Partition function of an Ising spin glass on a random cubic graph

Spins σ = ±1 on sites a to n have H = −ΣJσσ′ over 21 bonds.
J = 1: ag, aj, bm, ci, cj, eg, ln
J = −1: bf, bg, ck, dh, di, em, fj, kn
J = 3: dl, el
J = −3: af, hm, hn, ik
Bound ln Z at kT = 3.

Bounds are rounded outwards (lower ones down, upper ones up), and the gaps between them come from the printed numbers.

As a trial state, keep only the tree af, bf, bm, cj, ck, dl, eg, el, fj, hm, hn, ik, ln. Correlations multiply along it, with t₁ = tanh(1/3) = 0.3215 and t₃ = tanh(1) = 0.7616, so the other bonds' J⟨σσ⟩ are: ag via fbmhnle, t₁⁴t₃⁴; aj via f, t₁t₃; bg via mhnle, −t₁³t₃³; ci via k, t₁t₃; dh via ln, t₁t₃²; di via lnhmbfjck, −t₁⁶t₃⁴; em via lnh, −t₁t₃³; kn via cjfbmh, t₁⁵t₃². Gibbs–Bogoliubov adds (2t₁t₃ + t₁t₃² − t₁t₃³ − t₁³t₃³ + t₁⁵t₃² + t₁⁴t₃⁴ − t₁⁶t₃⁴)/T to 14 ln 2 + 6 ln cosh(1) + 7 ln cosh(1/3), so ln Z ≥ 12.863. Retuning the tree's correlations gives 12.935, with fj moving most, to −0.55.

If a random tree contains each bond with probability ρ, then H is the mean of tree models with couplings J/ρ, and convexity bounds ln Z from above. With the two trees
af, aj, bg, ci, cj, dh, dl, eg, el, hm, hn, ik, kn
af, ag, bf, bm, ck, di, dl, el, em, fj, hn, ik, ln
equally likely, ln Z ≤ 14 ln 2 + 5 ln cosh(1) + (15/2) ln cosh(2/3) + (1/2) ln cosh(2) ≤ 14.092. Weighting all spanning trees by Π|J| makes ρ = |J| times the effective resistance: it runs from about 0.44 on dh to about 0.81 on el. The unrounded values give 14.233.

Any n sites can hold Σρ ≤ n − 1, and within that limit the best ρ evens out |J|/ρ. Taking the densest part each time, and then contracting it, gives the bonds among d, e, h, l, m, n, with Σ|J| = 15 for five tree bonds; then af, with Σ|J| = 3 for one tree bond; then ik, with Σ|J| = 3 for one tree bond; then the rest, with Σ|J| = 12 for six tree bonds. So ln Z ≤ 14 ln 2 + 7 ln cosh(1) + 6 ln cosh(2/3) ≤ 13.986, whatever the signs.

Splitting Z by the relative signs of some spins merges them into one, which feels the sum of their fields. Each line bounds one branch's ln Z with its own best ρ, after any constant ΣJσσ′/T among the merged spins.
a = b: field −4f + j + m; 13 ln 2 + ln cosh(4/3) + 6 ln cosh(1) + 4 ln cosh(2/3) + ln cosh(1/3) ≤ 13.2055
a = −b: field −2f + 2g + j − m; 13 ln 2 + 6 ln cosh(1) + 6 ln cosh(13/18) ≤ 13.0588
a = b = f: field m; −4/3 + 12 ln 2 + 6 ln cosh(1) + 2 ln cosh(2/3) + 3 ln cosh(1/3) ≤ 10.1658
a = b = −f: field 2j + m; 4/3 + 12 ln 2 + 6 ln cosh(1) + 4 ln cosh(2/3) + ln cosh(1/3) ≤ 13.1383
a = −b = f: field 2g − m; −2/3 + 12 ln 2 + 6 ln cosh(1) + 4 ln cosh(2/3) + ln cosh(1/3) ≤ 11.1383
a = −b = −f: field 2g + 2j − m; 2/3 + 12 ln 2 + 6 ln cosh(1) + 5 ln cosh(11/15) ≤ 12.8260
a = b = f = e: field g + 3l; −4/3 + 11 ln 2 + 5 ln cosh(1) + 3 ln cosh(2/3) + 2 ln cosh(1/3) ≤ 9.192
a = b = f = −e: field −g − 3l + 2m; −4/3 + 11 ln 2 + 5 ln cosh(16/15) + ln cosh(1) + 2 ln cosh(2/3) + 2 ln cosh(1/3) ≤ 9.677
a = b = −f = e: field g + 2j + 3l; 4/3 + 11 ln 2 + 5 ln cosh(1) + 4 ln cosh(3/4) + ln cosh(1/3) ≤ 12.215
a = b = −f = −e: field −g + 2j − 3l + 2m; 4/3 + 11 ln 2 + 5 ln cosh(16/15) + ln cosh(1) + 3 ln cosh(7/9) + ln cosh(1/3) ≤ 12.702
a = −b = f = e: field 3g + 3l − 2m; −2/3 + 11 ln 2 + 5 ln cosh(16/15) + 2 ln cosh(1) + 2 ln cosh(2/3) + ln cosh(1/3) ≤ 10.723
a = −b = f = −e: field g − 3l; −2/3 + 11 ln 2 + 5 ln cosh(1) + 3 ln cosh(2/3) + 2 ln cosh(1/3) ≤ 9.859
a = −b = −f = e: field 3g + 2j + 3l − 2m; 2/3 + 11 ln 2 + 5 ln cosh(16/15) + 2 ln cosh(1) + 3 ln cosh(7/9) ≤ 12.415
a = −b = −f = −e: field g + 2j − 3l; 2/3 + 11 ln 2 + 5 ln cosh(1) + 4 ln cosh(3/4) + ln cosh(1/3) ≤ 11.548
The table sums Z over these branches and those of further splits, giving each its own retuned tree for the lower bound. The spins are picked greedily for the upper bound, in an untimed search. Gaps are relative to ln Z − 14 ln 2, which by enumeration is 3.484.
spins merged | ln Z ≥ | ln Z ≤ | gap | time
ab | 12.983 | 13.828 | 24% | 0.1 s
abf | 13.012 | 13.790 | 22% | 0.2 s
abfe | 13.029 | 13.786 | 22% | 0.5 s
abfed | 13.069 | 13.751 | 20% | 0.8 s
abfedm | 13.112 | 13.616 | 14% | 1 s
abfedmn | 13.146 | 13.477 | 9.5% | 2 s
abfedmnc | 13.183 | 13.201 | 0.52% | 1 s

Of two rings of 3 bonds, none is frustrated; of three rings of 4 bonds, afbg is frustrated. Enumeration gives the levels −27 (×4), −25 (×14), −23 (×34), −21 (×70), … and ln Z = 13.188. Bethe's choice ρ = 1 gives 13.125, which the bounds already show to be too low. At other temperatures, without branching, ln Z is bounded as follows.
T | tree ≥ | exact | reweighted ≤
12 | 9.91 | 9.95 | 10.01
6 | 10.55 | 10.65 | 10.88
3/2 | 20.12 | 20.52 | 23.23
3/4 | 37.47 | 37.64 | 44.73